Quantum Max Cut on a 4-regular graph with 10 vertices and 20 edges, with weights

On 10 qubits, hᵢⱼ = (1 − SWAPᵢⱼ)/2 projects on a singlet. Bound the top eigenvalue λ of Σ w hᵢⱼ over the 20 edges:
w = 3 on 1–2, 1–7, 2–8, 7–8
w = 2 on 1–9, 1–10, 2–3, 3–5, 3–6, 4–5, 5–7, 8–9, 8–10, 9–10
w = 1 on 2–4, 3–4, 4–10, 5–6, 6–7, 6–9

Bounds are rounded outwards (lower ones down, upper ones up). Percentages come from the printed bounds, and the share of λ that the matching achieves is rounded down.

Any state's score bounds λ from below. A maximum cut, {1,4,5,6,8} | {2,3,7,9,10}, misses 2–3, 4–5, 5–6, 9–10, and scores 31/2 as a product state. Singlets on the matching 1–7, 2–8, 3–6, 4–5, 9–10 leave 1/4 on the other edges, and score 12 + 26/4 = 18.5.

From above, a star of d edges has Σh ≤ (d+1)/2, so the positive parts of 2⟨h⟩ − 1 form a fractional matching. Its dual, yᵢ + yⱼ ≥ w with y = 2 on {2,7}, 3/2 on {3,4}, 1 on {1,8,9,10} and 1/2 on {5,6}, gives λ ≤ (38 + 12)/2 = 25.

Squares of Hermitian operators are nonnegative, and expand by h² = h and {hᵢⱼ, hᵢₖ} = (hᵢⱼ + hᵢₖ − hⱼₖ)/2. Images are under the 4 symmetries generated by (2 7)(3 5)(4 6)(9 10) and (1 8).
  (5 − 2(h₁,₂ + h₁,₇ + h₁,₉ + h₁,₁₀))² = 25 − 10(h₁,₂ + h₁,₇ + h₁,₉ + h₁,₁₀) − 2(h₂,₇ + h₂,₉ + h₂,₁₀ + h₇,₉ + h₇,₁₀ + h₉,₁₀), weight 18, 2 images
  (9 − 4(h₁,₂ + h₂,₃ + h₂,₈) − 2h₂,₄)² = 81 − 36(h₁,₂ + h₂,₃ + h₂,₈) − 20h₂,₄ − 8(h₁,₃ + h₁,₈ + h₃,₈) − 4(h₁,₄ + h₃,₄ + h₄,₈), weight 7, 2 images
  (2 − (h₂,₃ + h₃,₅ + h₃,₆))² = 4 − 2(h₂,₃ + h₃,₅ + h₃,₆) − 0.5(h₂,₅ + h₂,₆ + h₅,₆), weight 18, 2 images
  (3 − 2(h₃,₆ + h₆,₉))² = 9 − 6(h₃,₆ + h₆,₉) − 2h₃,₉, weight 24, 2 images
  (3 − 2(h₁,₉ + h₁,₁₀ + h₉,₁₀))² = 9 − 6(h₁,₉ + h₁,₁₀ + h₉,₁₀), weight 18, 2 images
  (3 − 2(h₃,₄ + h₃,₅ + h₄,₅))² = 9 − 6(h₃,₄ + h₃,₅ + h₄,₅), weight 18, 2 images
The weighted sum is ≥ 0, with constant 2×18×25 + 2×7×81 + 2×18×4 + 2×24×9 + 2×18×9 + 2×18×9 = 3258. Dropping non-edges, each coefficient of −h should reach 144w:
  1–2, 1–7, 2–8, 7–8: 18×10 + 7×36 = 432
  1–9, 1–10, 8–9, 8–10: 18×10 + 18×6 = 288
  2–3, 5–7: 7×36 + 18×2 = 288
  2–4, 6–7: 7×20 = 140, short by 4 each
  3–4, 5–6: 7×4 + 18×0.5 + 18×6 = 145
  3–5: 2×18×2 + 2×18×6 = 288
  3–6, 4–5: 18×2 + 24×6 + 18×6 = 288
  4–10, 6–9: 24×6 = 144
  9–10: 2×18×2 + 2×18×6 = 288
Since h ≤ 1, λ ≤ (3258 + 8)/144 < 22.6806.

Diagonalization certifies 20.65748 ≤ λ ≤ 20.65749. Measured from the lower end, the stars are 21% off and these squares 9.8%. At level k of a hierarchy, a semidefinite program finds the best sum of squares of degree-k polynomials in Paulis or swaps:
  Pauli level 1 (21 moments): λ ≤ 28.8161, 39% off
  swap level 1 (251 moments): λ ≤ 21.0827, 2.1% off
  Pauli level 2 (251 moments, 0.2 s): λ ≤ 20.7657, 0.52% off
  swap level 1 plus products of two edges (1087 moments, 3 s): λ ≤ 20.65749, <0.001% off

Uncertified ⟨h⟩ at swap level 1 (in brackets, the top eigenstate), for one edge of each symmetry class: 0.67 (0.68) on 1–2, 0.46 (0.41) on 1–9, 0.47 (0.40) on 2–3, 0.43 (0.43) on 2–4, 0.14 (0.10) on 3–4, 0.63 (0.62) on 3–5, 0.70 (0.72) on 3–6, 0.69 (0.68) on 4–10, 0.48 (0.54) on 9–10.

Total spin 5 scores 0. For each lower total spin S, the top eigenvalue, and its bound from swap level 1 with ⟨hS²⟩ = S(S+1)⟨h⟩ imposed:
  S = 4, irrep [9,1], dimension 10 − 1 = 9: x/2 ≈ 8.244, where x⁴ − 34x³ + 383x² − 1704x + 2470 = 0; bound 8.244
  S = 3, irrep [8,2], dimension 45 − 10 = 35: 13.620; bound 13.875
  S = 2, irrep [7,3], dimension 120 − 45 = 75: 17.717; bound 17.942
  S = 1, irrep [6,4], dimension 210 − 120 = 90: 19.876; bound 20.267
  S = 0, irrep [5,5], dimension 252 − 210 = 42: 20.657; bound 20.995
Only S = 0 has a bound reaching λ.

By the printed squares alone, the matching achieves 18.5/22.6806 ≥ 81.5% of λ.